Two-sided bounds on the ionization energies of FPO

FPO lies in the yz plane, with z pointing from P to O and F on the +y side. It has F–P = 1.62 Å, P–O = 1.48 Å and ∠FPO = 109°. Ĥ is the Coulomb Hamiltonian of 18 electrons (14 more are frozen) in 11 orbitals: 7a′² 8a′² 9a′² 10a′² 2a″² 11a′² 12a′² 3a″² 13a′² of Hartree–Fock (RHF) in cc-pVDZ, and the lowest 2 of the 3 virtual combinations closest to the STO-3G space. Its rounded integrals define a finite-basis problem, not the continuum one. Energies are in eV, with totals counted from E(RHF) = −515.062 Eh. The Fock levels are 7a′ −44.32 (89% on F), 8a′ −37.02 (76% on O), 9a′ −22.65 (53% on F), 10a′ −19.05 (86% on F), 2a″ −18.80 (90% on F), 11a′ −18.23 (55% on O), 12a′ −14.81 (70% on O), 3a″ −14.19 (73% on O), 13a′ −12.72 (48% on P), 4a″ 3.03 (71% on P) and 14a′ 9.15 (72% on P). Percentages are uncertified weights of orbitals on atoms and, below, of vectors in excitations i → a of the RHF determinant (only the largest are listed).

ψ is the lowest of 642 ¹A′ states (in Cs). Bound the vertical ionization energies I₁ ≤ I₂ ≤ …, counted within each symmetry, to ²A′ and ²A″ states of FPO⁺ in the same orbitals, with trial spaces of up to n + 1 holes and n particles (1h, 2h1p, …) and sharp floors under higher levels. Bounds are rounded outwards. Widths are taken from the printed bounds; other table entries, intermediate steps and diagnostics use unrounded values.

As exceptions, the intervals for I + ε and comparisons between bounds come from the printed numbers. In the tables, the Ritz value θ₁ is an upper bound, and so is rounded up.

A converged Temple bound fixes ψ's energy at −1.5021. Counted from there, Ritz values θ_j are upper bounds on I_j. Let W be the Gram matrix of their residuals, with W₁₁ = σ₁². Let β_m be level m + 1, rounded down after an untimed diagonalization and proved by a Cholesky factorization, so that I_(m+1) ≥ β_m. If θ_m < β_m, the eigenvalues of the m×m matrix θ_j δ_jk − W_jk/√((β_m − θ_j)(β_m − θ_k)) are lower bounds on I₁ to I_m (Lehmann; Temple for m = 1).

²A′ has 2760 states, beginning with 89% 13a′ hole, 85% 12a′ hole, 75% 11a′ hole and 81% 10a′ hole, and β₁ = 13.28, β₂ = 16.01 and β₃ = 16.56. The bare 13a′ hole has θ = 12.725 + 1.502, and 41% of its variance is from 2h1p terms; its largest part is 13% 3a″² 13a′ → 4a″². At 3h2p, θ₁ = 11.784, θ₂ = 13.391, W₁₁ = 5.761, W₂₂ = 6.334 and |W₁₂| = 0.4306. Temple gives I₁ ≥ 11.784 − 5.761/(13.28 − 11.784) ≈ 7.93. For m = 2 the diagonal is 11.784 − 5.761/4.226 = 10.42 and 13.391 − 6.334/2.619 = 10.97, and the coupling 0.4306/√(4.226×2.619) = 0.129, so I₁ ≥ 10.39 and I₂ ≥ 11.00.
space | size | ms | θ₁ | σ₁ | I₁ ≥ (m = 1) | I₁ ≥ (m = 2) | I₁ ≥ (m = 3) | I₂ without β₁ | I₃ without β₂
1h | 7 | 20 | 14.23 | 8.82 | – | – | – | ≤ 16.32 | ≤ 19.74
2h1p | 88 | 21 | 12.89 | 6.62 | −98.52 | −13.77 | – | [−0.58, 14.47] | ≤ 17.32
3h2p | 610 | 57 | 11.79 | 2.40 | 7.93 | 10.39 | −4.58 | [11.00, 13.40] | [11.40, 16.17]
4h3p | 1780 | 880 | 11.71 | 0.909 | 11.17 | 11.50 | 11.52 | [13.05, 13.30] | [14.06, 16.04]
At 4h3p, m = 3 is 2.8 times as tight as Temple. At 3h2p, m = 3 is 4.2 times looser than Temple.

²A″ has 2685 states, beginning with 88% 3a″ hole, 65% 2a″ hole, 46% 13a′² → 4a″ and 56% 12a′ 13a′ → 4a″, and β₁ = 16.47, β₂ = 16.70 and β₃ = 18.45. The bare 3a″ hole has θ = 14.187 + 1.502, and 45% of its variance is from 2h1p terms; its largest part is 17% 3a″² → 4a″. At 3h2p, Temple gives I₁ ≥ 13.379 − 2.142²/(16.47 − 13.379) ≈ 11.89.
space | size | ms | θ₁ | σ₁ | I₁ ≥ (m = 1) | I₁ ≥ (m = 2) | I₁ ≥ (m = 3) | I₂ without β₁
1h | 2 | 14 | 15.69 | 8.20 | −70.38 | – | – | ≤ 20.30
2h1p | 83 | 21 | 14.27 | 6.13 | −2.81 | – | −3355 | [−86.72, 18.01]
3h2p | 605 | 56 | 13.38 | 2.14 | 11.89 | −217 | 1.75 | [12.06, 16.67]
4h3p | 1775 | 960 | 13.31 | 0.727 | 13.14 | 12.21 | 13.20 | [15.81, 16.50]
At 4h3p, m = 3 is 1.5 times as tight as Temple. At 3h2p, m = 2 is 150 times looser than Temple.

The best bounds, including those from β, compare with Koopmans' theorem (ε is the Fock level, as rounded) as follows, for the distinct tabulated levels enclosed to within 2 eV:
state | largest part | I | width/I | Koopmans' −ε | I + ε
1 ²A′ | 89% 13a′ hole | [11.52, 11.71] | 1.6% | 12.72 | [−1.20, −1.01]
2 ²A′ | 85% 12a′ hole | [13.28, 13.30] | 0.15% | 14.81 | [−1.53, −1.51]
1 ²A″ | 88% 3a″ hole | [13.20, 13.31] | 0.83% | 14.19 | [−0.99, −0.88]
3 ²A′ | 75% 11a′ hole | [16.01, 16.04] | 0.19% | 18.23 | [−2.22, −2.19]
2 ²A″ | 65% 2a″ hole | [16.47, 16.50] | 0.18% | 18.80 | [−2.33, −2.30]

The order of 2 ²A′ and 1 ²A″ is not decided.